A sum of squares for spinless fermions on a graph of five sites and seven bonds

The c are fermion operators, and n = c†c. There are N particles. Enclose the lowest eigenvalue E₀ of
  (a) H = 3n₁n₂ + 3n₁n₃ + 3n₁n₄ + 3n₂n₅ + 2n₃n₄ + 3n₃n₅ + 3n₄n₅ + (2c†₁c₂ − 3c†₁c₃ − 3c†₁c₄ + 2c†₂c₅ + 2c†₃c₄ − 3c†₃c₅ − 3c†₄c₅ + h.c.); N = 2
  (b) H = −2n₁n₂ − 2n₁n₃ − 2n₁n₄ − 2n₂n₅ + 2n₃n₄ − 2n₃n₅ − 2n₄n₅ − (c†₁c₂ + c†₁c₃ + c†₁c₄ + c†₂c₅ − 2c†₃c₄ + c†₃c₅ + c†₄c₅ + h.c.); N = 2

Bounds are rounded outwards (lower ones down, upper ones up). Unless stated otherwise, percentages come from the rounded numbers as printed.

(a) The aim is to write the energy as a constant plus squares A†A, whose means cannot be negative. H is unchanged by complex conjugation and the site permutations (1 5) and (3 4). Average the ground state over the group that these generate, and write ≃ between operators that then have equal means. Then H ≃ 8c†₁c₂ − 24c†₁c₃ + 4c†₃c₄ + 6n₁n₂ + 12n₁n₃ + 2n₃n₄. Take
  A₁ = 9c₁ + 3c₂ − 7c₃ − 9c₄ + 6c₅ − n₁c₃
    A₁†A₁ = 81n₁ + 9n₂ + 49n₃ + 81n₄ + 36n₅ + 15n₁n₃ + (27c†₁c₂ − 63c†₁c₃ − 81c†₁c₄ + 54c†₁c₅ − 21c†₂c₃ − 27c†₂c₄ + 18c†₂c₅ + 63c†₃c₄ − 42c†₃c₅ − 54c†₄c₅ − 3n₁c†₂c₃ + 9n₁c†₃c₄ − 6n₁c†₃c₅ + h.c.) ≃ 117n₁ + 9n₂ + 130n₃ + 90c†₁c₂ − 480c†₁c₃ + 108c†₁c₅ − 96c†₂c₃ + 126c†₃c₄ + 15n₁n₃ − 6n₁c†₂c₃ + 18n₁c†₃c₄ − 12n₁c†₃c₅
  A₂ = c†₁ − c†₂ + c†₃ + c†₅
    A₂†A₂ = 4 − n₁ − n₂ − n₃ − n₅ + (c†₁c₂ − c†₁c₃ − c†₁c₅ + c†₂c₃ + c†₂c₅ − c†₃c₅ + h.c.) ≃ 4 − 2n₁ − n₂ − n₃ + 4c†₁c₂ − 4c†₁c₃ − 2c†₁c₅ + 2c†₂c₃
  A₃ = 6 − 3n₃ − 4n₄ − 4n₅ − c†₁c₃ − 3c†₁c₄ − 2c†₃c₅ + 7n₁n₃
    A₃†A₃ = 36 − 26n₃ − 23n₄ − 28n₅ + 90n₁n₃ − 9n₁n₄ + 24n₃n₄ + 20n₃n₅ + 32n₄n₅ − 56n₁n₃n₄ − 56n₁n₃n₅ − (6c†₁c₃ + 18c†₁c₄ − 3c†₃c₄ + 6c†₃c₅ + 3n₁c†₃c₄ + 14n₁c†₃c₅ + 12n₃c†₁c₄ − 4n₄c†₁c₃ − 8n₄c†₃c₅ − 4n₅c†₁c₃ − 12n₅c†₁c₄ + 6c†₁c†₅c₄c₃ + h.c.) ≃ 36 − 28n₁ − 49n₃ − 60c†₁c₃ + 6c†₃c₄ + 133n₁n₃ + 24n₃n₄ − 6n₁c†₃c₄ + 4n₁c†₃c₅ − 56n₁n₃n₄ − 56n₁n₃n₅
  (Σn − 2) ≃ −2 + 2n₁ + n₂ + 2n₃, whose mean is 0
Let W = A₁†A₁ + 49A₂†A₂ + 3A₃†A₃ + 33(Σn − 2), and compare it with the energy term by term:
operator | coefficient in W | in 36H
c†₁c₂ | 90 + 49·4 = 286 | 288
c†₁c₃ | −480 + 49·(−4) + 3·(−60) = −856 | −864
c†₃c₄ | 126 + 3·6 = 144 | 144
n₁n₂ | 0 | 216
n₁n₃ | 15 + 3·133 = 414 | 432
n₃n₄ | 3·24 = 72 | 72
n₁ | 117 + 49·(−2) + 3·(−28) + 33·2 = 1 | 0
c†₁c₅ | 108 + 49·(−2) = 10 | 0
n₂ | 9 + 49·(−1) + 33 = −7 | 0
c†₂c₃ | −96 + 49·2 = 2 | 0
n₁c†₂c₃ | −6 | 0
n₃ | 130 + 49·(−1) + 3·(−49) + 33·2 = 0 | 0
n₁c†₃c₄ | 18 + 3·(−6) = 0 | 0
n₁c†₃c₅ | −12 + 3·4 = 0 | 0
n₁n₃n₄ | 3·(−56) = −168 | 0
n₁n₃n₅ | 3·(−56) = −168 | 0
1 | 49·4 + 3·36 + 33·(−2) = 238 | 0
So 36H ≃ W − 238 − n₁ + 7n₂ + 2c†₁c₂ − 8c†₁c₃ − 10c†₁c₅ − 2c†₂c₃ + 216n₁n₂ + 18n₁n₃ + 6n₁c†₂c₃ + 168n₁n₃n₄ + 168n₁n₃n₅. As ⟨W⟩ ≥ 0 and products of n's have means in [0, 1] and the other terms in [−½, ½], E₀ ≥ (−238 − 1 − 1 − 4 − 5 − 1 − 3)/36 = −253/36 ≥ −7.0278.

For an upper bound, take the state (unnormalized; a ket lists its sites' occupations, and its own creation operators stand in the order of those sites):
  2|10100⟩ − 2|10010⟩ − 2|01100⟩ + 2|01010⟩ − 3|00110⟩ − 2|00101⟩ + 2|00011⟩ on sites 1, 2, 3, 4 and 5, with ⟨c†₁c₂⟩ = ⟨c†₂c₅⟩ = −8/33, ⟨c†₁c₃⟩ = ⟨c†₁c₄⟩ = ⟨c†₃c₅⟩ = ⟨c†₄c₅⟩ = 2/11, ⟨c†₃c₄⟩ = −4/11, ⟨n₁n₂⟩ = ⟨n₂n₅⟩ = 0, ⟨n₁n₃⟩ = ⟨n₁n₄⟩ = ⟨n₃n₅⟩ = ⟨n₄n₅⟩ = 4/33, ⟨n₃n₄⟩ = 3/11
This gives 8·(−8/33) − 24·(2/11) + 4·(−4/11) = −256/33 from the hopping and 12·(4/33) + 2·(3/11) = 2 from the interaction. So ⟨H⟩ = −190/33 ≤ −5.7575.

Hence −7.0278 ≤ E₀ ≤ −5.7575, a gap of 16% of the energy that the trial state gains by hopping (7.758). Numerically (uncertified) E₀ ≈ −5.7632, so the lower bound has over 99% of the slack. Of the unrounded lower bound's slack in the ground state, in shares rounded to add up, the squares in turn hold 4%, 10%, 53%, and the leftover terms 33%.

(b) Average as before. Then H ≃ −4c†₁c₂ − 8c†₁c₃ + 4c†₃c₄ − 4n₁n₂ − 8n₁n₃ + 2n₃n₄. Take
  A₁ = 4c₁ − 5c₃ − 5c₄ + 5n₁c₃ + 5n₁c₄ − 2n₃c₁ − 2n₄c₁
    A₁†A₁ = 16n₁ + 25n₃ + 25n₄ − 37n₁n₃ − 37n₁n₄ + 8n₁n₃n₄ − (20c†₁c₃ + 20c†₁c₄ − 25c†₃c₄ + 25n₁c†₃c₄ − 10n₃c†₁c₄ − 10n₄c†₁c₃ + h.c.) ≃ 16n₁ + 50n₃ − 80c†₁c₃ + 50c†₃c₄ − 74n₁n₃ − 50n₁c†₃c₄ + 40n₃c†₁c₄ + 8n₁n₃n₄
  A₂ = 8n₁c†₃ − 10n₁c†₄ − 2n₃c†₄ + 3n₄c†₃
    A₂†A₂ = 164n₁ + 4n₃ + 9n₄ − 24n₁n₃ − 52n₁n₄ − 13n₃n₄ − 88n₁n₃n₄ + (6c†₃c₄ + 126n₁c†₃c₄ + h.c.) ≃ 164n₁ + 13n₃ + 12c†₃c₄ − 76n₁n₃ − 13n₃n₄ + 252n₁c†₃c₄ − 88n₁n₃n₄
  A₃ = 3n₁c†₂ + 4n₂c†₁
    A₃†A₃ = 9n₁ + 16n₂ − 25n₁n₂ − (12c†₁c₂ + h.c.) ≃ 9n₁ + 16n₂ − 24c†₁c₂ − 25n₁n₂
  A₄ = 8n₄ + 4c†₁c₄ + 7c†₃c₄ − c†₃c₅ − 9c†₄c₁ − 2c†₅c₃ − 10n₁n₄ + 9n₃n₄ + 6n₃n₅
    A₄†A₄ = 81n₁ + 4n₃ + 129n₄ + n₅ − 157n₁n₄ + 176n₃n₄ + 31n₃n₅ − 180n₁n₃n₄ + 204n₃n₄n₅ − 120n₁n₃n₄n₅ − (72c†₁c₄ + 7c†₄c₅ + 81n₃c†₁c₄ − 7n₃c†₄c₅ + 28n₄c†₁c₃ + 33n₄c†₃c₅ − 42n₅c†₃c₄ − c†₁c†₃c₅c₄ + 14c†₁c†₅c₄c₃ − 30n₁n₄c†₃c₅ + 30n₃n₅c†₁c₄ + h.c.) ≃ 82n₁ + 133n₃ − 158c†₁c₃ − 126n₁n₃ + 176n₃n₄ + 84n₁c†₃c₄ − 270n₃c†₁c₄ + 2c†₁c†₃c₅c₄ + 24n₁n₃n₄ − 120n₁n₃n₄n₅
  (Σn − 2) ≃ −2 + 2n₁ + n₂ + 2n₃, whose mean is 0
Let W = 7A₁†A₁ + A₂†A₂ + 15A₃†A₃ + A₄†A₄ − 248(Σn − 2):
operator | in W | in 90H
c†₁c₂ | 15·(−24) = −360 | −360
c†₁c₃ | 7·(−80) − 158 = −718 | −720
c†₃c₄ | 7·50 + 12 = 362 | 360
n₁n₂ | 15·(−25) = −375 | −360
n₁n₃ | 7·(−74) − 76 − 126 = −720 | −720
n₃n₄ | −13 + 176 = 163 | 180
n₁ | 7·16 + 164 + 15·9 + 82 − 248·2 = −3 | 0
n₁n₃n₄ | 7·8 − 88 + 24 = −8 | 0
n₃c†₁c₄ | 7·40 − 270 = 10 | 0
n₃ | 7·50 + 13 + 133 − 248·2 = 0 | 0
n₁c†₃c₄ | 7·(−50) + 252 + 84 = −14 | 0
n₂ | 15·16 − 248 = −8 | 0
c†₁c†₃c₅c₄ | 2 | 0
n₁n₃n₄n₅ | −120 | 0
1 | −248·(−2) = 496 | 0
So 90H ≃ W − 496 + 3n₁ + 8n₂ − 2c†₁c₃ − 2c†₃c₄ + 15n₁n₂ + 17n₃n₄ + 14n₁c†₃c₄ − 10n₃c†₁c₄ − 2c†₁c†₃c₅c₄ + 8n₁n₃n₄ + 120n₁n₃n₄n₅. Thus E₀ ≥ (−496 − 1 − 1 − 7 − 5 − 1)/90 = −511/90 ≥ −5.6778.

For an upper bound, take the state:
  5|10100⟩ − 5|10010⟩ + 3|01100⟩ − 3|01010⟩ − 3|00110⟩ − 5|00101⟩ + 5|00011⟩ on sites 1, 2, 3, 4 and 5, with ⟨c†₁c₂⟩ = ⟨c†₂c₅⟩ = 30/127, ⟨c†₁c₃⟩ = ⟨c†₁c₄⟩ = ⟨c†₃c₅⟩ = ⟨c†₄c₅⟩ = 15/127, ⟨c†₃c₄⟩ = −59/127, ⟨n₁n₂⟩ = ⟨n₂n₅⟩ = 0, ⟨n₁n₃⟩ = ⟨n₁n₄⟩ = ⟨n₃n₅⟩ = ⟨n₄n₅⟩ = 25/127, ⟨n₃n₄⟩ = 9/127
This gives −4·(30/127) − 8·(15/127) + 4·(−59/127) = −476/127 from the hopping and −8·(25/127) + 2·(9/127) = −182/127 from the interaction. So ⟨H⟩ = −658/127 ≤ −5.1811.

Hence −5.6778 ≤ E₀ ≤ −5.1811, a gap of 13% of the energy that the trial state gains by hopping (3.748). Numerically E₀ ≈ −5.1847, so the lower bound has over 99% of the slack. The squares hold 4%, 1%, 3%, 58%, and the leftover terms 34%.